Bounds on the magnetization of the t–J model on a chain with triangles and four sites per cell at n = 7/8

Spin-½ electrons move on an infinite one-dimensional lattice with sites A, B, C and D in each cell, and the operators c are projected so that no site is doubly occupied. Each cell's bonds, with the far end's cell offset in brackets, are of four types:
  α: A–B
  β: B–C, B–D
  γ: C–D
  δ: C–D(1)
Coordination numbers are 1 for A, and 3 for B, C and D.

  H = Σ_bonds [−t T_ij + J(S_i·S_j − (1/4) n_i n_j)],

with T_ij = Σ_σ (c†_iσ c_jσ + h.c.), n_i = n_i↑ + n_i↓ and S_i the spin at i. Here t = −1 and J = 0.5. There are n = 7/8 electrons per site, or 7/2 per cell. Let m be twice the total Sᶻ per site, and e(m) the lowest energy per site at that m. How large can m be in a ground state, with and without a field term −b m?

Bounds are rounded outwards (lower ones down, upper ones up), and the lines' intercepts down. Percentages come from the printed numbers, and the percentage of saturation is rounded up.

Lower bounds come from Anderson's argument. In a symmetry-averaged state equivalent terms have equal means, so one cell of H − μ Σ n_i − 2bSᶻ has the same mean as any cluster operator h with the same total coefficient for each type of term. That mean is at least the lowest level of h over all particle numbers. The equivalent sites are C ~ D. The coefficients are optimized on the sites A0 B0 C0 D0 D1, and then on A0 B0 C0 D0 A1 B1 C1 D1 D2, there with T_ij and S_i·S_j allowed on further pairs, in 11 s a point. Sites are named by position, so B1 is site B of cell 1. Upper bounds are from matrix-product states of bond dimension up to 56. The gap between the two is given relative to the energy 0.4527 that the lowest trial state gains over uncorrelated sites, filled at random. These have energy −0.1196.

At m = 1/8, with sites numbered from 1 as listed, the coefficients on five sites, at μ = 1.72 and b = 0.19, round to
  h = T_12 + 1.21 T_23 + 0.79 T_24 + T_34 + T_35 + 0.5 S_1·S_2 + 0.57 S_2·S_3 + 0.43 S_2·S_4 + 0.5 S_3·S_4 + 0.5 S_3·S_5 − 0.125 n_1 n_2 − 0.22 n_2 n_3 − 0.03 n_2 n_4 − 0.125 n_3 n_4 − 0.125 n_3 n_5 − 1.72 n_1 − 1.72 n_2 − 1.72 n_3 − 1.06 n_4 − 0.66 n_5 − 0.38 Sᶻ_1 − 0.38 Sᶻ_2 − 0.41 Sᶻ_3 − 0.12 Sᶻ_4 − 0.23 Sᶻ_5.
With 0, 1, 2, … electrons the lowest levels are about 0.00, −3.61, −6.27, −7.70, −8.508, −8.508. The proved minimum gives e ≥ [−8.5085 + 1.72 × 3.5 + 0.19 × 0.5]/4 ≥ −0.5984. A separate certificate, not shown, has less rounded coefficients, and its own minimum over all particle numbers gives −0.5979.

At m = 3/4, the coefficients on five sites, at μ = 2.038 and b = 0.445, round to
  h = T_12 + 0.998 T_23 + 1.002 T_24 + T_34 + T_35 + 0.5 S_1·S_2 + 0.511 S_2·S_3 + 0.489 S_2·S_4 + 0.5 S_3·S_4 + 0.5 S_3·S_5 − 0.125 n_1 n_2 − 0.127 n_2 n_3 − 0.123 n_2 n_4 − 0.125 n_3 n_4 − 0.125 n_3 n_5 − 2.038 n_1 − 2.038 n_2 − 2.115 n_3 − 1.357 n_4 − 0.604 n_5 − 0.89 Sᶻ_1 − 0.89 Sᶻ_2 − 0.977 Sᶻ_3 − 0.497 Sᶻ_4 − 0.306 Sᶻ_5.
The levels are about 0.00, −4.03, −7.38, −9.42, −10.175, −10.175. The proved minimum gives e ≥ [−10.1752 + 2.038 × 3.5 + 0.445 × 3]/4 = −0.4268.

The table's other lower bounds, including all those on 9 sites, come from separate certificates that are not shown. Unless stated otherwise, what follows uses the better lower bound in each row. Full polarization is m = 7/8. Each certificate holds at every m, as a line of slope b below e(m).
m | lower bound, 5 sites | lower bound, 9 sites | upper bound | gap | the better bound's line
0 | −0.6120 | −0.5884 | −0.5723 | 3.6% | −0.5884
1/8 | −0.5979 | −0.5776 | −0.5649 | 2.8% | −0.5971 + 0.156m
3/8 | −0.5434 | −0.5206 | −0.5083 | 2.7% | −0.6148 + 0.251m
1/2 | −0.5082 | −0.4885 | −0.4770 | 2.5% | −0.621 + 0.265m
5/8 | −0.4705 | −0.4532 | −0.4440 | 2.0% | −0.6551 + 0.323m
3/4 | −0.4268 | −0.4017 | −0.3906 | 2.5% | −0.7422 + 0.454m
7/8 | −0.3518 | −0.3422 | −0.3311 | 2.5% | –
At full polarization any large enough b will do, so no line is listed.

Without a field, no line may lie above a trial energy at the ground state's m. Here the state with m = 0 reaches −0.5723, so m ≤ (−0.5723 + 0.5971)/0.156 ≤ 0.16. That is 19% of saturation at most. By convexity and spin reversal e(0) is the minimum, so full polarization costs at least −0.3422 + 0.5723 = 0.2301 and at most −0.3311 + 0.5884 = 0.2573 per site. To beat the state with m = 5/8, saturation needs b ≥ (−0.3422 + 0.4440)/0.25 ≥ 0.407.

In a field, m minimizes e − bm. A line a + sm and a trial value Φ of e − bm then require a + (s − b)m ≤ Φ.
  At b = 0.1 the state with m = 1/8 reaches −0.5774, so m ≤ (−0.5774 + 0.6148)/(0.251 − 0.1) ≤ 0.25.
  At b = 0.18 the state with m = 1/8 reaches −0.5874, so m ≤ (−0.5874 + 0.6148)/(0.251 − 0.18) ≤ 0.39.
  At b = 0.28 the state with m = 5/8 reaches −0.6190, so m ≥ (−0.6190 + 0.5971)/(0.156 − 0.28) ≥ 0.17 and m ≤ (−0.6190 + 0.7422)/(0.454 − 0.28) ≤ 0.71.
  At b = 0.36 the state with m = 5/8 reaches −0.6690, so m ≥ (−0.6690 + 0.6210)/(0.265 − 0.36) ≥ 0.50 and m ≤ (−0.6690 + 0.7422)/(0.454 − 0.36) ≤ 0.78.

Convexity also brackets the field that holds a given m between chords (lower limits under 0.01 are left out):
  m = 1/8: b ≤ (−0.4440 + 0.5776)/0.5 ≤ 0.27
  m = 3/8: b ≥ (−0.5206 + 0.5649)/0.25 ≥ 0.17 and b ≤ (−0.4440 + 0.5206)/0.25 ≤ 0.31
  m = 1/2: b ≥ (−0.4885 + 0.5649)/0.375 ≥ 0.20 and b ≤ (−0.4440 + 0.4885)/0.125 ≤ 0.36
  m = 5/8: b ≥ (−0.4532 + 0.5649)/0.5 ≥ 0.22 and b ≤ (−0.3311 + 0.4532)/0.25 ≤ 0.49
  m = 3/4: b ≥ (−0.4017 + 0.4440)/0.125 ≥ 0.33 and b ≤ (−0.3311 + 0.4017)/0.125 ≤ 0.57